Freezing one spin at a time: a lower bound for a C₁₂H₁₂ dication with one square in the Hubbard model

The neutral parent is C₁₂H₁₂, with the SMILES [CH2]C(=C)C([CH2])=C(C=C)C1=CC=C1. Its 12 carbons, numbered in that order, have one π orbital each, and the 12 bonds are 1–2–3, 4–5, 6–7–8, 9–10–11–12, 2–4, 4–6, 6–9 and 9–12. The Hamiltonian is H = −t Σ hᵢⱼ + U Σ nᵢ↑nᵢ↓, where hᵢⱼ = Σσ (c†ᵢσ cⱼσ + h.c.) hops along a bond. Here t = 1 and U = 4, so energies are in units of t.

We bound E₀, the lowest energy of this finite lattice model with 10 π electrons, from below using only 12×12 matrices.

Bounds are rounded outwards (lower ones down, upper ones up), unless marked “about”. Gaps and percentages come from the printed numbers.

The Hückel levels are ±2.3392, ±1.9181, ±1.4142, ±0.8419, ±0.3744 and 0 (twice), so 10 free electrons close a shell below a gap of 0.3744. Minimizing the one-body part and the interaction separately gives about −13.78. From above, the best determinant found, which breaks spin symmetry with |n↑ − n↓| up to 0.83, gives −7.000 and a Lanczos vector of spin 0 over 627,264 determinants gives E₀ ≤ −8.379, a correlation energy of 1.379.

Every multiplet has a state with five electrons of each spin. Write H = H↑ + H↓, where H↑ has the up spins' one-body terms and half of the interaction. The down electrons don't move in H↑ (a Falicov–Kimball model), so its minimum is found by freezing them on five atoms, raising those by 2, and filling the lowest five levels. H↓ has the same minimum. There are 792 patterns, in 428 symmetry classes, and all were bounded in interval arithmetic in 0.03 s. These are the lowest eight and the highest two. A bond is cut if just one of its ends holds a frozen electron.

frozen on | equivalent patterns | bonds cut | moving electrons there | energy ≥
{1, 3, 8, 10, 12} | 1 | 7 | 0.55 | −4.9919
{1, 5, 8, 10, 12} | 2 | 7 | 0.51 | −4.9388
{1, 3, 5, 10, 12} | 1 | 7 | 0.57 | −4.9193
{1, 3, 6, 10, 12} | 1 | 9 | 0.63 | −4.8572
{1, 3, 9, 10, 12} | 1 | 5 | 0.61 | −4.8546
{1, 3, 5, 8, 10} | 2 | 6 | 0.53 | −4.8511
{1, 3, 7, 10, 12} | 1 | 8 | 0.63 | −4.8459
{1, 3, 4, 10, 12} | 1 | 9 | 0.66 | −4.8279
{2, 4, 6, 7, 11} | 1 | 7 | not unique | −3.6514
{2, 4, 6, 7, 9} | 1 | 6 | not unique | −3.5717

With {1, 3, 8, 10, 12} frozen, the filled levels are −2.134, −1.410, −0.922, −0.388 and −0.138, and the next is 0.696. Before rounding, the filled levels add up to the table's first energy, so E₀ ≥ 2×(−4.9919) = −9.9838. That closes 70% of the distance from −13.78 to the upper bound and leaves 116% of the correlation energy.

Nothing yet makes the frozen and the moving electrons share one density, as the two spins do at Sᶻ = 0 in any multiplet. Adding Σ wᵢ(nᵢ↑ − nᵢ↓) to H↑ and subtracting it from H↓ leaves H unchanged, and keeps the halves mirror images. A moving electron now pays wᵢ and a frozen one −wᵢ. The table gives mean densities per spin and atom for the pattern above, each rounded on its own, and tuned values of w, with w₁ = 0.

equivalent atoms | frozen | moving | trial state | w
1, 3 | 1 | 0.09 | 0.34 | 0
2 | 0 | 0.72 | 0.37 | 0.21
4 | 0 | 0.48 | 0.44 | 0.19
5 | 0 | 0.60 | 0.42 | 0.04
6 | 0 | 0.47 | 0.38 | 0.17
7 | 0 | 0.71 | 0.44 | 0.17
8 | 1 | 0.10 | 0.44 | 0.06
9 | 0 | 0.67 | 0.41 | 0.11
10, 12 | 1 | 0.13 | 0.48 | 0.03
11 | 0 | 0.79 | 0.47 | 0.07

lowest patterns now | bonds cut | filled levels' sum ≥ | Σw over the pattern | energy ≥
{1, 5, 7, 10, 12} | 8 | −4.2738 | 0.27 | −4.5438
{4, 7, 8, 10, 11} | 6 | −4.0226 | 0.52 | −4.5426
{4, 7, 8, 9, 10} | 7 | −3.9819 | 0.56 | −4.5419
{1, 3, 4, 5, 7} | 6 | −4.1406 | 0.4 | −4.5406
{1, 3, 4, 5, 11} | 6 | −4.2405 | 0.3 | −4.5405
{1, 2, 7, 10, 12} | 8 | −4.0992 | 0.44 | −4.5392

So E₀ ≥ 2×(−4.5438) = −9.0876, and the gap shrinks by 56%, to 51% of the correlation energy. For other U and electron numbers N the same steps give:

U | N | a lowest pattern at w = 0 | bonds cut | E₀ ≥ | with tuned w | E₀ ≤ (determinant)
−4 | 10 | {2, 4, 7, 9, 11} | 11 | −27.429 | −27.116 | −25.136
0.5 | 10 | {1, 3, 8, 10, 12} | 7 | −13.068 | −12.747 | −12.655
2 | 10 | {1, 3, 8, 10, 12} | 7 | −11.405 | −10.651 | −9.568
8 | 10 | {1, 5, 8, 10, 12} | 7 | −8.515 | −7.690 | −5.005
16 | 10 | {1, 2, 3, 5, 8} | 3 | −7.878 | −7.046 | −4.406
4 | 8 | {1, 3, 5, 10} | 5 | −10.999 | −10.013 | −8.133
4 | 12 | {1, 3, 4, 7, 9, 11} | 12 | −7.629 | −7.629 | −5.418